Closed walks for free fermions on an infinite decorated chain of three sites per cell

Each site has one fermion mode, and the number of particles is free. H is the sum of h over all shifts of the site numbers by multiples of 3. Enclose the ground-state energy per cell, e₀, for
  (a) h = (−c₁†c₃ + c₁†c₄ − 2c₂†c₃ + h.c.)
  (b) h = (−2c₁†c₃ − c₁†c₄ − c₂†c₃ + h.c.) + c₂†c₂
  (c) h = (−c₁†c₃ + c₁†c₄ − c₂†c₃ + h.c.) − c₁†c₁ + c₂†c₂ − c₃†c₃

Bounds, including intermediate ones, are rounded outwards (lower ones down, upper ones up). Percentages come from the rounded numbers as printed.

(a) Let T be the one-particle matrix, with traces per cell. Filling its negative levels gives e₀ = (tr T − S)/2, with S = tr |T|. S is bounded through the traces of powers of T, which are sums over closed walks. Here tr T = 0. Applied to each site's unit vector, T, T² and T³ give the nonzero amplitudes (with × marking repeats)
  site 1: {−1, 1 ×2}, {−1 ×2, 1 ×2, 2, 3}, {−7, −1 ×2, 1 ×2, 2 ×2, 5 ×2}
  site 2: {−2}, {2, 4}, {−10, 2 ×2}
  site 3: {−2, −1}, {−1 ×2, 5}, {−10, −7, −1 ×2, 1 ×2}
Their squared norms add up to tr T² = 3 + 4 + 5 = 12, tr T⁴ = 17 + 20 + 27 = 64 and tr T⁶ = 111 + 108 + 153 = 372. By Hölder's inequality, √((tr T²)³/tr T⁴) ≤ S ≤ √(n tr T²) for n sites. That is √(12³/64) ≤ S ≤ √(3·12), or 5.1961 ≤ S ≤ 6.

By the rows' sums of absolute values, every level has a size x between 0 and 3. Sum over the levels a polynomial that is nonnegative there, and whose only odd power is x:
  (x − 2)²(3 − x)(x + 7) = −x⁴ + 33x² − 100x + 84, so S ≤ (−64 + 33·12 + 84·3)/100 = 5.84
  (2x² − 7x + 5)²(4x² + 28x + 59) = 16x⁶ − 272x⁴ + 2211x² − 3430x + 1475, so S ≤ (16·372 − 272·64 + 2211·12 + 1475·3)/3430 ≤ 5.6855
  x(x − 2)²(3 − x)(7x² + 49x + 100) = −7x⁶ + 131x⁴ − 1012x² + 1200x, so S ≥ (7·372 − 131·64 + 1012·12)/1200 = 1591/300 ≥ 5.3033
Finally, e₀ = −S/2.

Hence −2.8428 ≤ e₀ ≤ −2.6516, a gap of 7.2% of the upper bound's depth below the spectrum's mean (at 0). A grid of wavevectors gives −2.793 (uncertified).

(b) Here tr T = 1. Applied to each site's unit vector, T, T² and T³ give the nonzero amplitudes
  site 1: {−2, −1 ×2}, {1 ×2, 2 ×3, 6}, {−14, −11 ×2, −2 ×4, −1 ×2, 2}
  site 2: {−1, 1}, {−1, 2 ×2}, {−6, −2 ×2, 2, 3}
  site 3: {−2, −1}, {−1, 2 ×2, 5}, {−14, −6, −4 ×2, −2 ×2, 1}
So tr T² = 6 + 2 + 5 = 13, tr T⁴ = 50 + 9 + 34 = 93 and tr T⁶ = 460 + 57 + 273 = 790. By Hölder's inequality, √(13³/93) ≤ S ≤ √(3·13), or 4.8604 ≤ S ≤ 6.2450.

Now x ≤ 4:
  (x − 2)²(4 − x)(x + 8) = −x⁴ + 44x² − 144x + 128, so S ≤ (−93 + 44·13 + 128·3)/144 = 863/144 ≤ 5.9931
  (2x² − 9x + 8)²(4x² + 36x + 97) = 16x⁶ − 456x⁴ + 6033x² − 11664x + 6208, so S ≤ (16·790 − 456·93 + 6033·13 + 6208·3)/11664 ≤ 5.7687
  x(2x − 5)²(4 − x)(36x² + 324x + 845) = −144x⁶ + 4504x⁴ − 56325x² + 84500x, so S ≥ (144·790 − 4504·93 + 56325·13)/84500 ≥ 5.0545
Finally, e₀ = (1 − S)/2.

Hence −2.3844 ≤ e₀ ≤ −2.0272, a gap of 14% of the upper bound's depth below the spectrum's mean (at 1/2). A grid of wavevectors gives −2.292.

(c) Here tr T = −1. Applied to each site's unit vector, T, T² and T³ give the nonzero amplitudes
  site 1: {−1 ×2, 1 ×2}, {−2 ×2, −1 ×2, 1 ×3, 2, 4}, {−10, −7, −3 ×2, −1 ×3, 1 ×4, 3 ×2, 8 ×2}
  site 2: {−1, 1}, {1, 2}, {−3, −1, 1 ×2, 2}
  site 3: {−1 ×3}, {−1 ×2, 2, 3}, {−7, −5, −3, −1 ×2, 1 ×2, 3 ×2}
So tr T² = 4 + 2 + 3 = 9, tr T⁴ = 33 + 5 + 15 = 53 and tr T⁶ = 320 + 16 + 105 = 441. By Hölder's inequality, √(9³/53) ≤ S ≤ √(3·9), or 3.7087 ≤ S ≤ 5.1962.

Now x ≤ 4:
  (2x − 3)²(4 − x)(x + 7) = −4x⁴ + 139x² − 363x + 252, so S ≤ (−4·53 + 139·9 + 252·3)/363 = 1795/363 ≤ 4.9450
  (2x² − 9x + 8)²(4x² + 36x + 97) = 16x⁶ − 456x⁴ + 6033x² − 11664x + 6208, so S ≤ (16·441 − 456·53 + 6033·9 + 6208·3)/11664 = 689/144 ≤ 4.7848
  x(x − 2)²(4 − x)(x² + 8x + 18) = −x⁶ + 26x⁴ − 232x² + 288x, so S ≥ (441 − 26·53 + 232·9)/288 = 1151/288 ≥ 3.9965
Finally, e₀ = (−1 − S)/2.

Hence −2.8924 ≤ e₀ ≤ −2.4982, a gap of 20% of the upper bound's depth below the spectrum's mean (at −1/2). A grid of wavevectors gives −2.805.